A sum of squares for two coupled anharmonic coordinates

(a) A particle in two dimensions has H = −∇² + V with V = x⁴ + x²y² + y⁴/4 + x²/4 (ħ²/2m = 1). E₀ is its lowest energy. Enclose E₀ between a sum of squares and a Gaussian.
(b) As in (a), with V = x⁴ + 2x²y² + y⁴/4 + x²/4.
(c) As in (a), with V = x⁴ + 9x²y² + y⁴/4 + x²/4.

Bounds are rounded outwards (lower ones down, upper ones up). Gaps and percentages come from the rounded numbers as printed.

(a) For any real vector field W, H = ΣAᵢ†Aᵢ + U with Aᵢ = ∂ᵢ + Wᵢ and U = V + div W − |W|². So E₀ ≥ min U.

W = (2x/3, 2y/3) has div W = 4/3 and |W|² = 4x²/9 + 4y²/9, so
  U = x⁴ + x²y² + y⁴/4 − 7x²/36 − 4y²/9 + 4/3
    = (x² − 7/72)² + (1/4)(y² − 8/9)² + x²y² + 5839/5184
and E₀ ≥ 5839/5184 > 1.126.

W = (7x/6, 3y/4) has div W = 23/12 and |W|² = 49x²/36 + 9y²/16, so
  U = x⁴ + x²y² + y⁴/4 − 10x²/9 − 9y²/16 + 23/12
    = (x² + 5y²/12 − 5/9)² + (11/144)(y² − 43/66)² + x²y²/6 + 9983/6336
and E₀ ≥ 9983/6336 > 1.575.

Upper bound. Let ψ² be Gaussian with variances (α, β) and mean 0, so that its kinetic energy is 1/(4α) + 1/(4β). Here ⟨V⟩ = 3α² + αβ + 3β²/4 + α/4. With α = 1/3 and β = 1/2, E₀ ≤ (3/4 + 1/2) + (1/3 + 1/6 + 3/16 + 1/12) = 97/48 < 2.021.

So 1.575 ≤ E₀ ≤ 2.021, a gap of 22% of the zero-point energy. Numerically (uncertified) E₀ ≈ 1.9875. On the same scale the lower bounds 1.126 and 1.575 miss it by 43% and 21%, and the upper by 1.7%.

(b) W = (2x/3, 2y/3) has div W = 4/3 and |W|² = 4x²/9 + 4y²/9, so
  U = x⁴ + 2x²y² + y⁴/4 − 7x²/36 − 4y²/9 + 4/3
    = (x² − 7/72)² + (1/4)(y² − 8/9)² + 2x²y² + 5839/5184
and E₀ ≥ 5839/5184 > 1.12.

W = (6x/5, 4y/5) has div W = 2 and |W|² = 36x²/25 + 16y²/25, so
  U = x⁴ + 2x²y² + y⁴/4 − 119x²/100 − 16y²/25 + 2
    = (x² + 3y²/8 − 31/50)² + (7/64)(y² − 4/5)² + 5x²y²/4 + x²/20 + 966/625
and E₀ ≥ 966/625 > 1.54.

Upper bound. Here ⟨V⟩ = 3α² + 2αβ + 3β²/4 + α/4. With α = 1/4 and β = 1/2, E₀ ≤ (1 + 1/2) + (3/16 + 1/4 + 3/16 + 1/16) = 35/16 < 2.19.

So 1.54 ≤ E₀ ≤ 2.19, a gap of 31% of the zero-point energy. Numerically (uncertified) E₀ ≈ 2.123. On the same scale the lower bounds 1.12 and 1.54 miss it by 47% and 27%, and the upper by 3.2%.

(c) W = (2x/3, 2y/3) has div W = 4/3 and |W|² = 4x²/9 + 4y²/9, so
  U = x⁴ + 9x²y² + y⁴/4 − 7x²/36 − 4y²/9 + 4/3
    = (x² − 7/72)² + (1/4)(y² − 8/9)² + 9x²y² + 5839/5184
and E₀ ≥ 5839/5184 > 1.12.

W = (5x/4, 3y/4) has div W = 2 and |W|² = 25x²/16 + 9y²/16, so
  U = x⁴ + 9x²y² + y⁴/4 − 21x²/16 − 9y²/16 + 2
    = (x² + y²/4 − 21/32)² + (3/16)(y² − 5/8)² + 17x²y²/2 + 383/256
and E₀ ≥ 383/256 > 1.49.

Upper bound. Here ⟨V⟩ = 3α² + 9αβ + 3β²/4 + α/4. With α = 1/4 and β = 1/4, E₀ ≤ (1 + 1) + (3/16 + 9/16 + 3/64 + 1/16) = 183/64 < 2.86.

So 1.49 ≤ E₀ ≤ 2.86, a gap of 50% of the zero-point energy. Numerically (uncertified) E₀ ≈ 2.734. On the same scale the lower bounds 1.12 and 1.49 miss it by 59% and 46%, and the upper by 4.6%.